Random isotopes in a harmonic fishbone chain: the zero-point energy

Atoms of mass 1 on the infinite fishbone chain (a backbone of A sites, each with two B sites hanging from it) have one displacement x each. An A site (1/3 of all) has 2 backbone bonds and 2 side bonds, and a B site has 1 side bond. A bond costs ½K(x_i − x_j)², with K = 2 (backbone) and 1 (side), and each site has a tether x². Independently, with probability 1/2, each B atom has its mass multiplied by 4.
Bound the quantum ground-state energy per atom, e, with ħ = 1.

Bounds and ranges, including those in percent, are rounded outwards (lower ends down, upper ends up). Gaps and other percentages come from the printed bounds.

Let ξ = 1 or 1/4 be the factor on a B atom's inverse mass, so that ξ_k = ⟨ξᵏ⟩ = 5/8, 17/32, 65/128, 257/512. With D the force-constant matrix in mass-weighted coordinates, e = ½ tr √D per atom. This is 1.0323659 to 1.0323660 if every ξ = 1, and 0.7468821 to 0.7468822 if every ξ = 1/4. It is jointly concave in the ξ's and, as a trace norm, jointly convex in their square roots. By Jensen's inequality, the uniform crystal with ξ = 5/8 gives e ≤ 0.912618, and that with ξ = 9/16 = ⟨√ξ⟩² gives e ≥ 0.889445. With Φ the force constants, D has the spectrum of D′ = √Φ M⁻¹ √Φ, which is linear in the ξ's. Raising one ξ lowers D′^(−1/2), and with it the slope of e in any other, so e is also concave in the probability. Two pure domains thus give e ≥ 1/2 × 1.0323659 + 1/2 × 0.7468821 ≥ 0.889624.

At most μ₀ = 1 mode per atom can have ω > 0. The moments μ_k = tr Dᵏ per atom are sums over closed walks on the atoms. Staying has the weight 8/m on A and 3/m on B, and stepping along a bond −K/m. Using one B atom j times brings a factor ξ_j:
μ₁ = 8/3 + 2ξ₁ = 47/12
μ₂ = 24 + (4/3)ξ₁ + 6ξ₂ = 1345/48
μ₃ = 704/3 + 16ξ₁ + 6ξ₂ + 18ξ₃ = 49343/192
μ₄ = 7264/3 + 192ξ₁ + (196/3)ξ₂ + (4/3)ξ₁² + 24ξ₃ + 54ξ₄ = 669659/256

Now 2e sums ω over the modes, and μ_k sums ω²ᵏ. By Hölder's inequality, e ≤ ½√(μ₀μ₁) ≤ 0.9896 and e ≥ ½√(μ₁³/μ₂) ≥ 0.7321. Polynomials that are nonnegative for ω ≥ 0 and have no odd power beyond ω, summed over the modes, do better:
(ω − 1.5)²(ω − 3)²(ω² + 9ω + 24.75) = ω⁶ − 27ω⁴ + 379.6875ω² − 820.125ω + 501.1875 ≥ 0, so 1640.25e ≤ 501.1875μ₀ + 379.6875μ₁ − 27μ₂ + μ₃, or e ≤ 0.9077.
ω(ω − 2)²(ω − 3.5)²(596ω³ + 6556ω² + 25589ω + 37268) = 596ω⁸ − 20154ω⁶ + 246757.25ω⁴ − 1615775ω² + 1826132ω ≥ 0, so 3652264e ≥ 1615775μ₁ − 246757.25μ₂ + 20154μ₃ − 596μ₄, or e ≥ 0.8308.

Such polynomials with n double roots need the moments up to μ_2n, and the best roots are Gauss nodes. The moments are exact, from an expansion in the fluctuations of ξ with the listed number of terms.
n | μ_2n/μ_(2n−1) | terms | e ≥ | e ≤ | gap/upper bound | seconds from n − 1 to n
2 | 10.2 | 83 | 0.839 | 0.906 | 7.4% | 0.002
3 | 11.0 | 204 | 0.8666 | 0.8936 | 3.0% | 0.002
4 | 11.3 | 460 | 0.8800 | 0.8903 | 1.2% | 0.002
5 | 11.5 | 983 | 0.88762 | 0.88971 | 0.23% | 0.005
6 | 11.6 | 2049 | 0.889360 | 0.889641 | 0.032% | 0.007
8 | 11.7 | 7969 | 0.889603 | 0.889631 | 0.0031% | 0.02
10 | 11.8 | 28818 | 0.889622 | 0.889629 | 0.00079% | 0.05
The moments haven't caught up with the lower bound from uniform crystals, and 0.889624 ≤ e ≤ 0.889629.

The random mixture lies at most 0.00057% above two pure domains. At other probabilities, with n = 15:
probability | μ₁ | μ₂ | e ≥ | e ≤ | excess over domains
0.1 | 271/60 | 7361/240 | 1.003819 | 1.003820 | 0.0001% to 0.0003%
0.25 | 103/24 | 2849/96 | 0.960998 | 0.960999 | 0.0003% to 0.0005%
0.75 | 85/24 | 2531/96 | 0.818256 | 0.818257 | 0.0003% to 0.0005%
0.9 | 199/60 | 6089/240 | 0.775432 | 0.775433 | 0.0001% to 0.0004%